Bounds on the pair-binding energy of a ring of 9 sites in the attractive Hubbard model

The nine sites have one orbital each, and the nine bonds are 1–2–…–9 and 1–9. The Hamiltonian is H = −t Σ hᵢⱼ + U Σ nᵢ↑nᵢ↓, where hᵢⱼ = Σσ (c†ᵢσ cⱼσ + h.c.) hops along a bond. Here t = −1 and U = −8, so energies are in units of |t|.

E(N) is the lowest energy of this finite lattice model with N electrons and any spin. We bound Δ = E(10) + E(8) − 2E(9).

Bounds are rounded outwards (lower ones down, upper ones up). Differences and percentages come from the printed numbers.

The one-electron levels are −1.8794 (twice), −1 (twice), 0.3473 (twice), 1.5321 (twice) and 2, so nine free electrons leave an open shell, with one in the two orbitals at 0.3473.

energy | N = 8 | N = 9 | N = 10 | second difference
free electrons | −11.5176 | −11.1703 | −10.8230 | 0.0000
least interaction energy | −32 | −32 | −40 | −8
best determinant found (upper bounds) | −33.980 | −35.103 | −41.980 | −5.754
Lanczos vector (upper bounds) | −34.934 | −36.511 | −42.931 | −4.843

The Lanczos vectors have spins 0, 1/2 and 0. To prove Δ < 0, a lower bound on E(9) must exceed the mean of its neighbours' upper bounds, −38.9325. For each N we minimize ⟨H⟩ over moments for which ⟨A†B⟩ is a positive semidefinite matrix and ⟨A†(Σnᵢ − N)⟩ = 0, averaging over the 18 permutations of the sites that preserve H, and verify the dual solution in interval arithmetic. For N = 9 every multiplet has a member with total Sᶻ = ½, so that is fixed too. Rung 0 draws A and B from 1, cᵢσ, nᵢ, nᵢ↑nᵢ↓, cᵢ↑cᵢ↓ and the spins Sᵢ, and each later rung adds a family, all together with adjoints, spin-rotated images and i ↔ j.

rung | added | most moments | seconds | E(8) ≥ | E(9) ≥ | E(10) ≥ | Δ ≥ | Δ ≤
0 | – | 43 | 0.1 | −43.518 | −43.171 | −50.823 | −21.319 | 8.477
1 | nᵢ↓cᵢ↑ on the 9 sites | 59 | 0.1 | −35.711 | −38.051 | −43.705 | −6.394 | −1.763
2 | c†ⱼ↓cᵢ↑cᵢ↓ on the 9 bonds | 110 | 0.3 | −35.608 | −37.701 | −43.611 | −6.197 | −2.463
3 | nᵢcⱼ↑ on the 9 bonds | 185 | 0.4 | −35.231 | −37.313 | −43.199 | −5.408 | −3.239
4 | c†ᵢσ cⱼσ′ and cᵢσ cⱼσ′ on the 9 bonds | 264 | 0.7 | −35.231 | −37.312 | −43.198 | −5.407 | −3.241
5 | c†ₖ↓cᵢ↑cᵢ↓ on the 9 pairs i, k two bonds apart | 357 | 1 | −35.164 | −37.229 | −43.138 | −5.280 | −3.407
6 | nᵢcₖ↑ on the 9 pairs i, k two bonds apart | 464 | 1.4 | −35.140 | −37.135 | −43.120 | −5.238 | −3.595
7 | Sᶻᵢcⱼ↑ + S⁻ᵢcⱼ↓ on the 9 bonds | 606 | 2.3 | −35.101 | −36.995 | −43.087 | −5.166 | −3.875
8 | the spin-½ parts of c†cc, one factor per site, on the 9 connected triples | 1130 | 12 | −35.046 | −36.890 | −43.037 | −5.061 | −4.085

Rung 1 is the first to prove Δ < 0, so no chemical potential makes N = 9 the ground state. Moving one electron between two separate copies that hold 9 each lowers their total energy by 4.085 to 5.061. Rung 3 shows that the determinants' −5.754 is too low. The last brackets on the three energies are 0.112, 0.379 and 0.106 wide, which makes that on Δ 0.976 wide, or 20% of the trial states' |Δ|.

Rung 8 gives these bounds when it is told less about the sector. With only the mean number fixed, it admits an equal mixture of 8 and 10 electrons, so no list of operators could prove Δ < 0.

rung 8 with | E(8) ≥ | E(9) ≥ | E(10) ≥ | Δ ≥ | Δ ≤
no condition on Sᶻ | −35.046 | −39.112 | −43.037 | −5.061 | 0.359
only ⟨Σnᵢ⟩ = N | −35.046 | −39.112 | −43.037 | −5.061 | 0.359

These are some of the last rung's uncertified moments, with the symmetry-averaged trial states' in brackets.

moment | N = 8 | N = 9 | N = 10
⟨n₁⟩ | 0.889 (0.889) | 1.000 (1.000) | 1.111 (1.111)
Σ⟨nᵢ↑nᵢ↓⟩ | 3.661 (3.671) | 3.729 (3.721) | 4.666 (4.673)

Around other electron numbers, rung 8 gives:

N | E(N) ≥ | E(N) ≤ | Δ ≥ | trial Δ | Δ ≤
5 | −19.896 | −19.633 | – | – | –
6 | −26.577 | −26.521 | 4.532 | 5.115 | 5.227
7 | −28.614 | −28.294 | −5.035 | −4.867 | −4.227
8 | −35.046 | −34.934 | 4.364 | 5.063 | 5.287
9 | −36.890 | −36.511 | −5.061 | −4.843 | −4.085
10 | −43.037 | −42.931 | 4.364 | 5.099 | 5.311
11 | −44.608 | −44.252 | −5.115 | −4.949 | −4.237
12 | −50.582 | −50.522 | 4.537 | 5.081 | 5.201
13 | −51.899 | −51.711 | – | – | –